Making a bootstrap see the offset charge of a Cooper-pair box with Josephson energy −4 cos φ − 3 cos 2φ

An island has H = 4(n − g)² + V in units of e²/2C, with V = −4 cos φ − 3 cos 2φ and offset charge g = 0.4. The phase has period 2π, and n = −i d/dφ counts Cooper pairs, with no cut-off. Bound the ground energy E₀.

Bounds, including those on ε and the shift, are rounded outwards (lower ones down, upper ones up). Gaps and percentages come from the printed numbers.

The charging energy is 4n² − 3.2n + 0.64. With u = exp(iφ), n − g has the same commutators as n, so squares alone can't prove more than the ground energy at g = 0. But charges are integers, which makes P = n(n − 1) nonnegative.

The bound that ignores the offset is min ε, where ε is the local energy of any exp F at g = 0. Take
  F = 1.01 cos φ + 0.04 cos 2φ
  ∂F = −1.01 sin φ − 0.08 sin 2φ
  ε = −2.053 − 0.2832 cos φ − 0.3198 cos 2φ + 0.3232 cos 3φ + 0.0128 cos 4φ
A sum of squares proves ε ≥ −2.5, so E₀ ≥ −2.5. On the charge states −1, 0, 1, 2,
  H = [7.84, −2, −1.5, 0; −2, 0.64, −2, −1.5; −1.5, −2, 1.44, −2; 0, −1.5, −2, 10.24],
and the vector (0.33, 1, 0.85, 0.26) gives E₀ ≤ −2.10.

Level L imposes ⟨O†O⟩ ≥ 0 on products of up to L of V's exponentials, or up to L − 1 and one charge, and ⟨O†PO⟩ ≥ 0 on products of up to L − 1. The duals are checked exactly. The gap is the distance to the best upper bound, relative to the shift E₀(g) − E₀(0) ≈ 0.0589.

L | free moments | lower bound without P | with P | gap | seconds
1 | 8 | −2.469 | −2.469 | 3.4 | 0.02
2 | 20 | −2.32871 | −2.27070 | 0.016 | 0.03
3 | 32 | −2.3286362 | −2.2697626 | 3.3×10⁻⁵ | 0.1
4 | 44 | −2.328636053 | −2.269760678 | 3.7×10⁻⁷ | 0.2

A trial state with |n| ≤ 30 gives E₀ ≤ −2.269760656. At g = 0, the last bound without P and a similar trial state put E₀(0) in [−2.328636053, −2.328636052], so the shift lies in [0.058875374, 0.058875397]. At level 2 the heaviest term with P is about 1.3 O†PO, with O ≈ 1 − 0.3u − 0.3u⁻¹, rounded to tenths and without any smaller terms.

kept at level 2 (selected cases) | lower bound | part of the full gain
no P | −2.32871 | 0%
only ⟨P⟩ ≥ 0 | −2.32871 | 0%
everything | −2.27070 | 100%

The last optimum without P has ⟨n⟩ = g and ⟨n(n − 1)⟩ = 0.18, so ⟨P⟩ ≥ 0 by itself doesn't exclude it.

As the offset varies:

g | E₀, from level 2 and a trial state
0.1 | [−2.32283, −2.32261]
0.2 | [−2.3077, −2.3066]
0.3 | [−2.2882, −2.2864]
0.5 | [−2.26394, −2.26329]